Sturmian bounds for H₈⁷⁺ as a piece of the diamond lattice

Nuclei 1–8, each of charge 1, are fixed at (0,4,1), (1,3,0), (1,5,2), (2,2,1), (3,3,2), (4,0,1), (4,2,3) and (5,1,2), in units of 1.5/√3. An electron in ℝ³, at distances r₁, …, r₈ from them, has H = −½Δ − 1/r₁ − … − 1/r₈ in atomic units. We enclose its ground energy E.

Bounds are rounded outwards (lower ones down, upper ones up), and the ratios Mv/v up for E's lower bound and down for its upper one. Gaps and percentages of −E come from the printed bounds.

The point group Ci makes the sites within {1,8}, {2,7}, {3,6} and {4,5} equivalent. The table gives the distances Rᵢⱼ, the potential of the other charges Zⱼ, and ⟨H⟩ (rounded up) in each nucleus's own 1s orbital. Distances, overlaps and matrices are shown rounded, but used unrounded.
site | to 1 | to 2 | to 3 | to 4 | to 5 | to 6 | to 7 | to 8 | Σ Zⱼ/Rᵢⱼ | 1s energy
1 | 0 | 1.5 | 1.5 | 2.45 | 2.87 | 4.90 | 4.24 | 5.12 | 2.72 | −3.04
2 | 1.5 | 0 | 2.45 | 1.5 | 2.45 | 3.77 | 3.77 | 4.24 | 2.92 | −3.22
3 | 1.5 | 2.45 | 0 | 2.87 | 2.45 | 5.12 | 3.77 | 4.90 | 2.50 | −2.88
4 | 2.45 | 1.5 | 2.87 | 0 | 1.5 | 2.45 | 2.45 | 2.87 | 3.25 | −3.54
Site 4 gives E ≤ −3.54, and merging all 8 units of charge gives E ≥ −32.

In the inner product of −½Δ + k²/2, k/rᵢ = Σₙ Pᵢₙ/n, where Pᵢₙ projects on the n² Sturmians of shell n about site i (hydrogen orbitals, all with exponent k). So H ≥ −k²/2 exactly when K = Σ ZᵢPᵢₙ/n is at most k (Birman–Schwinger). Past shell N, replacing 1/n by 1/(N+1) raises K and gives a lower bound on E, while replacing it by 0 gives an upper bound. As Σₙ Pᵢₙ = 1, either leaves a finite matrix.

For N = 1, K ≤ 4 + ½Σ ZᵢPᵢ₁, and that sum's nonzero eigenvalues are those of Mᵢⱼ = S(Rᵢⱼ)Zⱼ, with the overlap S(R) = (1+kR)e^(−kR). For a positive v, the top one lies between the least and greatest (Mv)ᵢ/vᵢ (Collatz–Wielandt). At k = 4.6, S(1.5) = 0.0080 and the rest are under 0.0005. With v = 1 the greatest ratio is 1.017. So K ≤ 4 + 1.017/2 ≤ 4.6, and E ≥ −10.58.
For the upper bound, K ≥ Σ ZᵢPᵢ₁. At k = 1.7, S(1.5) = 0.277, S(2.45) = 0.080, S(2.87) = 0.045, S(3.77) = 0.012, S(4.24) = 0.0061, S(4.90) = 0.0023 and S(5.12) = 0.0016. Here are M, with its columns summed over equivalent sites, and a v:
M | 1,8 | 2,7 | 3,6 | 4,5 | v | Mv/v
1 | 1.002 | 0.283 | 0.279 | 0.125 | 4 | 1.752
2 | 0.283 | 1.012 | 0.092 | 0.357 | 5 | 1.723
3 | 0.279 | 0.092 | 1.002 | 0.125 | 3 | 1.777
4 | 0.125 | 0.357 | 0.125 | 1.277 | 6 | 1.720
So K reaches 1.720 ≥ 1.7, and E ≤ −1.445.

More shells, with k tuned, give these bounds in interval arithmetic. Only functions invariant under Ci are needed, as the ground state is positive.
N | functions | tail 8/(N+1) | lower | upper | gap/(−E) | time
1 | 4 | 4 | −10.2 | −1.4 | 225% | 40 ms
2 | 20 | 8/3 | −5.79 | −2.21 | 91% | 40 ms
3 | 56 | 2 | −4.49 | −2.85 | 42% | 40 ms
4 | 120 | 8/5 | −4.11 | −3.32 | 20% | 70 ms
6 | 364 | 8/7 | −3.96 | −3.83 | 3.3% | 0.2 s
8 | 816 | 8/9 | −3.936 | −3.903 | 0.84% | 1.0 s
10 | 1540 | 8/11 | −3.930 | −3.914 | 0.41% | 3.9 s
From N = 6 to 10 the gap falls like N^−4.1. The upper bound passes site 4's −3.54 by N = 6. An uncertified Ritz calculation in 380 Gaussians gives −3.925.

A cut only misprices the weight beyond it. Here, uncertified, are the N = 10 trial state's weights ⟨Pᵢₙ⟩ in percent, the Gaussians' ⟨1/rᵢ⟩ = −∂E/∂Zᵢ, and the same derivative of the N = 2 lower bound.
site | n=1 | 2 | 3 | 4 | 5 | 6 | 7 | n>7 | ⟨1/rᵢ⟩ | at N=2
1 | 2.2 | 6.8 | 15.3 | 23.5 | 24.2 | 16.1 | 6.6 | 5.3 | 0.428 | 1.24
2 | 7.4 | 16.8 | 25.6 | 24.5 | 14.7 | 6.2 | 2.4 | 2.4 | 0.587 | 1.39
3 | 1.0 | 4.3 | 13.4 | 26.0 | 29.2 | 16.6 | 5.2 | 4.3 | 0.399 | 1.10
4 | 27.0 | 34.3 | 24.6 | 10.3 | 2.3 | 0.7 | 0.2 | 0.6 | 0.929 | 1.52
So ⟨−½Δ⟩ ≈ −3.925 + 2×0.428 + 2×0.587 + 2×0.399 + 2×0.929 ≈ 0.76. Cutting only some sites from 8 shells to 2 drops the lower bound from −3.936 to −4.364 for {3,6} (11% of −E), −4.341 for {1,8} (10%), −4.173 for {2,7} (6.1%) and −4.020 for {4,5} (2.1%).

Changing the charge of {1,8}, at N = 8:
charge | E
0.25 | [−3.315, −3.294]
0.5 | [−3.518, −3.494]
0.75 | [−3.724, −3.697]
1 | [−3.936, −3.903]
1.25 | [−4.159, −4.114]
1.5 | [−4.414, −4.331]
E is concave in it, with slope −2⟨1/r₁⟩. So the chords from 1 to 0.25 and 1.5 prove 0.39 ≤ ⟨1/r₁⟩ ≤ 0.511.